An electron in a plane on a dipole of charges ±1 at a separation of 0.6: a lower bound from the local energy, built term by term

An electron moves in the xz plane around two fixed point charges on the z axis: A, of charge 1, at z = −0.3, and B, of charge −1, at z = 0.3. Its distances are a from A and b from B. E is the ground-state energy. In atomic units, without the constant Coulomb energy between A and B,
  H = −∇²/2 + V, with V = 1/b − 1/a.
A large variational calculation gives E ≈ −0.48967 (computed), and the continuum starts at 0. The task is to prove a lower bound without a basis set.

Use the elliptic coordinates λ = 5(a + b)/3 and μ = 5(a − b)/3, and let p = λ² − μ², so that λ ≥ 1, −1 ≤ μ ≤ 1 and V = 20μ/(3p). The lowest state is unique and has no nodes, so it is a function of λ and μ. With Δ = ∇²,
  |∇λ|² = 100(λ² − 1)/(9p), |∇μ|² = 100(1 − μ²)/(9p), ∇λ·∇μ = 0, Δλ = 100λ/(9p), Δμ = −100μ/(9p).

The local energy of φ = exp(−S) is
  W = Hφ/φ = V + ΔS/2 − |∇S|²/2.
For any state ψ of this form, integration by parts gives ⟨ψ|H − W|ψ⟩ = ∫|∇ψ − ψ∇φ/φ|²/2 ≥ 0, so E ≥ inf W (Barta's inequality). Here S must be finite inside the region. It may have cusps, but no kink across a line, which would add a delta function to W. W is concave in the coefficients of S, so optimizing them is a convex problem with one constraint for each configuration, and only a few constraints are active. Adding a multiple of f to S changes W at the rate Δf/2 − ∇S·∇f. It can raise the best bound by at most its coefficient times the sum of these rates, weighted by the active constraints' Lagrange multipliers. Limits are for ε → 0⁺. Where W diverges, the constraint is that its leading coefficient is not negative, and the rates are those of that coefficient. The rates use the printed coefficients. Multipliers and optimized values are only computed. The multipliers add up to 1, apart from those where W diverges, and negligible ones are left out. “Proved” means that W ≥ the bound, with its denominators cleared, was verified rigorously for all configurations by Bernstein subdivision. Proved bounds are rounded down, and the gaps and their percentages come from the bounds and E as printed.

Start with S = αλ + βμ, for which
  W = −50α²(λ² − 1)/(9p) − 50β²(1 − μ²)/(9p) + 50αλ/(9p) + 10(6 − 5β)μ/(9p).
With β = 0.74 and α = 0.48, E ≥ −1.33 is proved, which leaves a gap of 0.84 to the computed E.
At the optimum, the active constraints are:
  (1) λ = 1/ε + 1, μ = 0 (far away, in the midplane): W → −50α²/9, multiplier 0.68
  (2) λ = 1, μ = −0.72 (between A and B, 0.084 from A): W = −50β²/9 + 31250α/2709 + 2500β/301 − 3000/301, multiplier 0.32
Constraint (1) lies on λ = 1/ε + 1, where
  W → −50α²/9.

Each new term comes from a scan of simple ones, with constants sized from the variational wave function. Every candidate in turn is added, with all the coefficients roughly optimized, and one is picked by how much of the gap it closes, with a penalty for a long Δf. The other candidates shown are sampled afterwards, favouring those that gain, but leaving out any that beat it or nearly tie. Pairs of the candidates shown are tried too, though some may be skipped. A pair is kept only if it looks clearly better than those tried that include the term picked and have no tiny coefficient. The search also tries dropping a term that it added earlier, or changing any constant in it. These tries are reported only when they are adopted.

Round 1. About 45 candidates are tried for a term γf, including these:
  f = λ/(10 + λ), Δf = (100λ/(10 + λ) + 100(2 − 3λ²)/(10 + λ)² + 200(λ³ − λ)/(10 + λ)³)/(9p).
  f = ln(3 + λ), Δf = (100λ/(3 + λ) − 100(λ² − 1)/(3 + λ)²)/(9p).
  f = ln(10 + λ² − μ²), Δf = (400(λ² − μ² − λ⁴ + μ⁴)/(10 + λ² − μ²)² − 400(1 − λ² − μ²)/(10 + λ² − μ²))/(9p).
  f = ln(λ), Δf = 100/(9λ²p).
  f = 1/λ², Δf = 200(2/λ² − 3/λ⁴)/(9p).
  f = ln(5 + λ² − μ²), Δf = (400(λ² − μ² − λ⁴ + μ⁴)/(5 + λ² − μ²)² − 400(1 − λ² − μ²)/(5 + λ² − μ²))/(9p).
With all the coefficients optimized again:
  f | rates at (1), (2) | weighted sum | best γ | bound
  λ/(10 + λ) | 0, 0.95 | 0.30 | 3.5 | −0.74
  ln(3 + λ) | 0, 2.9 | 0.93 | 0.96 | −0.72
  ln(10 + λ² − μ²) | 0, 1.0 | 0.32 | 0.24 | −1.22
  ln(λ) | 0, 12 | 3.8 | 0.17 | −0.84
  1/λ² | 0, −23 | −7.4 | −0.051 | −1.06
  ln(5 + λ² − μ²) | 0, 1.8 | 0.58 | 0.22 | −1.18
Keep ln(3 + λ), so that S = αλ + βμ + γ ln(3 + λ).
With γ = 1, β = 0.7 and α = 0.284, E ≥ −0.73 is proved, which leaves a gap of 0.24.
At the optimum, the active constraints are:
  (1) λ = 2.5, μ = −0.7 (0.54 from A): multiplier 0.82
  (2) λ = 1, μ = −0.7 (between A and B, 0.090 from A): multiplier 0.18
Constraint (2) lies on λ = 1, where
  W = −50β²/9 + 25(4α + γ)/(18(1 − μ²)) + 10(6 − 5β)μ/(9(1 − μ²)).

Round 2. About 45 candidates are tried for a term δf, including these:
  f = ln(3 − μ), Δf = (100μ/(3 − μ) − 100(1 − μ²)/(3 − μ)²)/(9p).
  f = μ⁶, Δf = 200(5μ⁴ − 6μ⁶)/(3p).
  f = 1/λ, Δf = 100(1/λ − 2/λ³)/(9p).
  f = 1/(2 + μ), Δf = (100μ/(2 + μ)² + 200(1 − μ²)/(2 + μ)³)/(9p).
  f = μ²/(10 + λ), Δf = (200(1 − 2μ²)/(10 + λ) − 100λμ²/(10 + λ)² + 200μ²(λ² − 1)/(10 + λ)³)/(9p).
  f = λμ², Δf = 100λ(2 − 3μ²)/(9p).
  f = 1/(1.3 + μ), Δf = (100μ/(1.3 + μ)² + 200(1 − μ²)/(1.3 + μ)³)/(9p).
With all the coefficients optimized again:
  f | rates at (1), (2) | weighted sum | best δ | bound
  ln(3 − μ) | −0.032, −0.36 | −0.091 | −2.1 | −0.535
  μ⁶ | 3.6, 40 | 10 | 0.0052 | −0.684
  1/λ | 1.0, −11 | −1.2 | −0.015 | −0.707
  1/(2 + μ) | 0.46, 5.1 | 1.3 | 0.093 | −0.646
  μ²/(10 + λ) | 0.090, 0.99 | 0.25 | 0.68 | −0.597
  λμ² | 1.4, 17 | 4.2 | 0.0081 | −0.700
  1/(1.3 + μ) | 4.6, 52 | 13 | 0.0041 | −0.685
Keep ln(3 − μ), so that S = αλ + βμ + γ ln(3 + λ) + δ ln(3 − μ).
With δ = −2.1, γ = 0.9, β = 0.197 and α = 0.254, E ≥ −0.538 is proved, which leaves a gap of 0.048.
At the optimum, the active constraints are:
  (1) λ = 2.74, μ = −1 (on the axis, 0.52 from A): multiplier 0.5
  (2) λ = 2.75, μ = −0.18 (0.77 from A): multiplier 0.37
  (3) λ = 1, μ = −0.2 (between A and B, 0.24 from A): multiplier 0.13
  (4) λ = 1, μ = ε − 1 (at A): εW → 25α/9 + 25β/9 + 25γ/36 − 25δ/36 − 10/3, multiplier 0.39
Constraint (1) lies on μ = −1, where
  W = 50γλ/(9(3 + λ)(λ² − 1)) − 50γ/(9(3 + λ)²) + 5(20β − 5δ − 24)/(18(λ² − 1)) + 50αλ/(9(λ² − 1)) − 50(α + γ/(3 + λ))²/9.

Round 3. About 40 candidates are tried for a term ηf, including these:
  f = λ², Δf = 200(2λ² − 1)/(9p). It makes ε²W → −200η²/9 at λ = 1/ε + 1, μ = 0, so η = 0.
  f = 1/λ.
  f = μ², Δf = 200(1 − 2μ²)/(9p).
  f = ln(1.5 − μ), Δf = (100μ/(1.5 − μ) − 100(1 − μ²)/(1.5 − μ)²)/(9p).
  f = 1/λ².
  f = λμ².
With all the coefficients optimized again:
  f | rates at (1), (2), (3), (4) | weighted sum | best η | bound
  1/λ | 0.84, 0.72, −5.8, −2.8 | −1.2 | −0.016 | −0.522
  μ² | −1.71, 1.82, 14.4, −5.56 | −0.48 | −0.040 | −0.521
  ln(1.5 − μ) | −0.341, 0.397, 2.97, −1.11 | −0.070 | −0.41 | −0.514
  1/λ² | 0.81, 0.70, −12, −5.6 | −3.1 | −0.0051 | −0.524
  λμ² | −6.9, 4.9, 15, −2.8 | −0.78 | no gain (meaning under about 1% of what is left to gain)
Keep ln(1.5 − μ), so that S = αλ + βμ + γ ln(3 + λ) + δ ln(3 − μ) + η ln(1.5 − μ).
With η = −0.41, δ = −1.14, γ = 0.9, β = 0.2796 and α = 0.2464, E ≥ −0.515 is proved, which leaves a gap of 0.025.
At the optimum, the active constraints are:
  (1) λ = 2.8, μ = −1 (on the axis, 0.54 from A): multiplier 0.74
  (2) λ = 1, μ = −0.26 (between A and B, 0.22 from A): multiplier 0.16
  (3) λ = 2.77, μ = −0.27 (0.75 from A): multiplier 0.1
  (4) λ = 1, μ = ε − 1 (at A): εW → 25α/9 + 25β/9 + 25γ/36 − 25δ/36 − 10η/9 − 10/3, multiplier 0.29
  (5) λ = 1 + ε, μ = 1 (at B): εW → 25α/9 − 25β/9 + 25γ/36 + 25δ/18 + 50η/9 + 10/3, multiplier 0.017

Round 4. Try other constants in the term ln(3 − μ), written as ln(1 + k − μ):
  k = 0.3: −0.5221
  k = 1: −0.5095
Keep k = 1, so that S = αλ + βμ + γ ln(3 + λ) + δ ln(2 − μ) + η ln(1.5 − μ).
With η = −0.18, δ = −0.977, γ = 0.9, β = 0.3326 and α = 0.245, E ≥ −0.5099 is proved, which leaves a gap of 0.020.
At the optimum, the active constraints are:
  (1) λ = 2.78, μ = −0.85 (0.58 from A): multiplier 0.86
  (2) λ = 1, μ = −0.85 (between A and B, 0.045 from A): multiplier 0.07
  (3) λ = 1, μ = 0.2 (between A and B, 0.24 from B): multiplier 0.07
  (4) λ = 1 + ε, μ = 1 (at B): εW → 25α/9 − 25β/9 + 25γ/36 + 25δ/9 + 50η/9 + 10/3, multiplier 0.0091

Round 5. About 40 candidates are tried for a term ζf, including these:
  f = ln(1 + λ − μ), Δf = 100/(9(1 + λ − μ)²(λ − μ)).
  f = λ/(1 + λ), Δf = −100(λ − 2)/(9(1 + λ)²(λ² − μ²)).
  f = μ²/λ, Δf = 100(2/λ − 2μ²/λ³ − 3μ²/λ)/(9p).
  f = ln(1 + λ), Δf = (100λ/(1 + λ) − 100(λ² − 1)/(1 + λ)²)/(9p).
  f = 1/λ.
With all the coefficients optimized again:
  f | rates at (1), (2), (3), (4) | weighted sum | best ζ | bound
  ln(1 + λ − μ) | −0.78, 3.3, 8.4, 5.6 | 0.20 | no gain
  λ/(1 + λ) | −0.34, 5.0, 1.4, 0.69 | 0.16 | 0.13 | −0.4921
  μ²/λ | 0.50, −18, 5.9, −8.3 | −0.49 | no gain
  ln(1 + λ) | −0.92, 10, 2.9, 1.4 | 0.12 | 0.20 | −0.4905
  1/λ | 0.76, −20, −5.8, −2.8 | −1.2 | −0.015 | −0.4965
Keep ln(1 + λ), so that S = αλ + βμ + γ ln(3 + λ) + δ ln(2 − μ) + η ln(1.5 − μ) + ζ ln(1 + λ).
With ζ = 0.195, η = −0.179, δ = −0.9837, γ = 0.313, β = 0.32943 and α = 0.29552, E ≥ −0.49054 is proved, which leaves a gap of 0.00087.
At the optimum, the active constraints are:
  (1) λ = 3.61, μ = −0.84 (0.83 from A): multiplier 0.588
  (2) λ = 1.23, μ = −0.84 (0.12 from A): multiplier 0.26
  (3) λ = 1.23, μ = 0.24 (0.30 from B): multiplier 0.09
  (4) λ = 3.6, μ = 0.2 (1.0 from B): multiplier 0.06
  (5) λ = 1.2, μ = 1 (on the axis, 0.060 from B): multiplier 0.002
Constraint (5) lies on μ = 1, where
  W = 50ζλ/(9(1 + λ)(λ² − 1)) − 50ζ/(9(1 + λ)²) + 50γλ/(9(3 + λ)(λ² − 1)) − 50γ/(9(3 + λ)²) − 10(5β − 5δ − 10η − 6)/(9(λ² − 1)) + 50αλ/(9(λ² − 1)) − 50(α + ζ/(1 + λ) + γ/(3 + λ))²/9.

Round 6. About 35 candidates are tried for a term κf, including these:
  f = μ⁶.
  f = μ².
  f = 1/λ².
  f = λμ, Δf = 0.
  f = 1/λ.
With all the coefficients optimized again:
  f | rates at (1), (2), (3), (4), (5) | weighted sum | best κ | bound
  μ⁶ | 1.5, 23, 0.32, 0.018, −76 | 6.7 | 0.000020 | −0.49040
  μ² | −0.035, −0.54, 3.2, 0.46, −25 | 0.10 | 0.00040 | −0.49049
  1/λ² | 0.30, 3.6, 2.0, 0.29, 4.4 | 1.3 | 0.00025 | −0.49027
  λμ | 2.8, −1.0, −9.5, −3.8, −5.1 | 0.29 | no gain
  1/λ | 0.43, 0.33, 0.18, 0.41, −0.55 | 0.38 | 0.00097 | −0.49024
Keep 1/λ, so that S = αλ + βμ + γ ln(3 + λ) + δ ln(2 − μ) + η ln(1.5 − μ) + ζ ln(1 + λ) + κ/λ.
With κ = 0.001, ζ = 0.2064, η = −0.179, δ = −0.9838, γ = 0.2884, β = 0.32937 and α = 0.296883, E ≥ −0.49026 is proved, which leaves a gap of 0.00059.

In all, S = 0.296883λ + 0.32937μ + 0.2884 ln(3 + λ) − 0.9838 ln(2 − μ) − 0.179 ln(1.5 − μ) + 0.2064 ln(1 + λ) + 0.001/λ
gives E ≥ −0.49026. The gap is 0.070% of the first one, and 0.12% of the binding energy. Optimized, all the terms give −0.49024, and leaving out one that was added earlier would give:
  without ln(3 + λ): −0.5037
  without ln(2 − μ): −0.544
  without ln(1.5 − μ): −0.4947
  without ln(1 + λ): −0.4965